Two protons and three neutrons in the 0f7/2 shell with pairing and a quadrupole force: bounds on the lowest I = 13/2, T = 1/2 level

Two protons and three neutrons occupy one j = 7/2 orbit, a finite basis of 16 states, as in the simplest model of ⁴⁵Ti on a ⁴⁰Ca core. In MeV,
H = −5 n₀ − 0.81 n₁ − 0.47 n₂ − 0.05 n₃ + 0.33 n₄ + 0.52 n₅ + 0.33 n₆ − 0.47 n₇,
where n_J counts the pairs of angular momentum J = 0, …, 7 (isospin 1 for even J, 0 for odd). The pair energies are those of a quadrupole–quadrupole attraction, rounded, with a further 4 MeV of attraction for J = 0. Bound E, the lowest of the nine levels with total spin I = 13/2 and isospin T = 1/2.

Bounds are rounded outwards (lower ones down, upper ones up), and the certificate's collected terms down. Gaps and percentages come from the printed numbers.

⟨H⟩ depends only on the mean n_J ≥ 0, so minimizing it under any conditions that every state obeys bounds E from below. There are 5·4/2 = 10 pairs, so E ≥ 10·(−5) = −50. Written as a sum over pairs, T² fixes Y = n₀ + n₂ + n₄ + n₆ at T(T + 1)/2 + 3·5·3/8 = 6. Likewise I² fixes X = 2 n₁ + 6 n₂ + 12 n₃ + 20 n₄ + 30 n₅ + 42 n₆ + 56 n₇ at I(I + 1) + 5·3·j(j + 1) = 195/4 + 945/4 = 285. These sum rules give −24.14, at n₀ = 191/42, n₆ = 61/42 and n₇ = 4.

The square of the rank-k multipole operator (k = 2, …, 7) can't be negative. Recoupled into pairs, it is G_k = 5 + 2 Σ R_k(J) n_J ≥ 0, with R_k(J) = −8(−1)^J{7/2 7/2 J; 7/2 7/2 k} (a 6j symbol). The isovector one (k ≥ 1) is G′_k = 15 + 2 (Σ_(J even) − 3 Σ_(J odd)) R_k(J) n_J ≥ 0. The SO(5) quasi-spin Casimir gives n₀ = [(5 − v)(17 − v)/4 + t(t + 1) − 3/4]/8 at seniority v and reduced isospin t. State counting allows (v, t) = (3, 1/2) and (5, 1/2), with n₀ = 7/8 and 0, so n₀ ≤ 7/8.

Of these 14 inequalities the minimum violates six. Each step imposes the violated one that raises the bound most. Only the closest runners-up are named, and bounds come from the unrounded minima.
1. Imposing n₀ ≤ 7/8 gives E ≥ −8.00, at n₀ = 7/8, n₂ ≈ 4.28, n₆ ≈ 0.840 and n₇ = 4. In its place, G₇ (which was −4.1) would give −17.66, G₅ (which was −4.3) would give −18.32 and G′₁ (which was −12) would give −18.54.
2. G′₁ = 15 − (126 n₀ − 354 n₁ + 102 n₂ − 234 n₃ + 46 n₄ − 18 n₅ − 42 n₆ + 294 n₇)/63 is −11.8 there. Imposing G′₁ ≥ 0 gives E ≥ −7.26, at n₀ = 7/8, n₁ ≈ 0.860, n₂ ≈ 2.99, n₆ ≈ 2.13 and n₇ ≈ 3.14. In its place, G₇ (which was −0.75) would give −7.78.
Now all 14 hold. For a certificate, subtract the conditions with rounded multipliers, collect terms, and give all 10 pairs the lowest coefficient:
H ≥ H − 4.397 (7/8 − n₀) − 0.06271 G′₁ − 0.7209 (Y − 6) − 0.01824 (X − 285)
≥ 4.7357 − 1.1985 n₀ − 1.1989 n₁ − 1.1989 n₂ − 0.5019 n₃ − 0.7100 n₄ − 0.0452 n₅ − 1.1988 n₆ − 1.1988 n₇
≥ 4.7357 − 10·1.1989 ≥ −7.26.
Leaving out one group at a time, the linear program falls to −13.21 without seniority and to −7.78 without the G′_k, and can spare the even-rank G_k or the odd-rank G_k.

Trial states in this sector bound E from above. One of greatest G₂, with n_J ≈ 0.33, 0.34, 1.90, 0.87, 1.90, 0.39, 1.87, 2.40, gives E ≤ −2.54. The best I = 13/2, T = 1/2 vector in 52 determinants (30 ms), with n_J ≈ 0.83, 0.30, 0.83, 0.94, 2.33, 0.68, 2.01, 2.09, gives E ≤ −4.03. The best vector's excess of 3.23 MeV over −7.26 comes from the certificate's terms (multiplier times value in the unrounded state), led by 0.4889·2.33 for n₄ (35%), 1.1537·0.676 for n₅ (24%), 0.697·0.943 for n₃ (20%), 0.06271·7.26 for G′₁ (14%) and 4.397·0.0415 for (7/8 − n₀) (6%). The other 1% is rounding.

For O of the form a†a†a† (T1) or a†a†a (T2), the three-body terms of O†O + OO† ≥ 0 cancel, which leaves 37 matrix conditions on the n_J, of size ≤ 8. Step 2 violates eight, above all T2 at rank 9/2 and isospin 1/2. That one implies −19 n₀ + 116 n₁ − 23 n₂ + 174 n₃ + 8 n₄ + 74 n₅ + 35 n₆ − 49 n₇ ≥ 0, where step 2 has −65, and this cut alone gives −7.03. With all 37, a minimum (uncertified) has n_J ≈ 0.88, 0.70, 2.46, 0.48, 0.30, 0.00, 2.36, 2.82.
conditions | E ≥ | gap | time
sum rules | −24.14 | 566% | <1 ms
linear program | −7.26 | 91% | 2 ms
+ T1 | −7.26 | 91% | 30 ms
+ T2 | −6.57 | 72% | 80 ms
Gaps to the upper bound are shares of the 3.55 MeV of binding below −0.48, the mean energy of all T = 1/2 states. So −6.57 ≤ E ≤ −4.03 MeV, with the lower bound from the T2 row, whose own certificate isn't printed.

Nearby spins have these numbers of levels, two lower bounds and upper bound.
I | levels | linear program | + T1, T2 | E ≤
5/2 | 8 | −9.64 | −9.02 | −7.85
7/2 | 10 | −12.48 | −11.62 | −10.04
9/2 | 10 | −9.34 | −8.65 | −6.13
11/2 | 10 | −9.14 | −8.40 | −6.64
13/2 | 9 | −7.26 | −6.57 | −4.03
15/2 | 8 | −8.63 | −7.68 | −5.31
17/2 | 6 | −6.67 | −5.77 | −3.98
19/2 | 5 | −6.33 | −5.27 | −4.05
The lowest T = 1/2 level lies at or below −10.04. Run on all 14 possible spins, listed or not, the linear program proves that it has I = 7/2, the least bound among the rest being −9.73 at I = 3/2.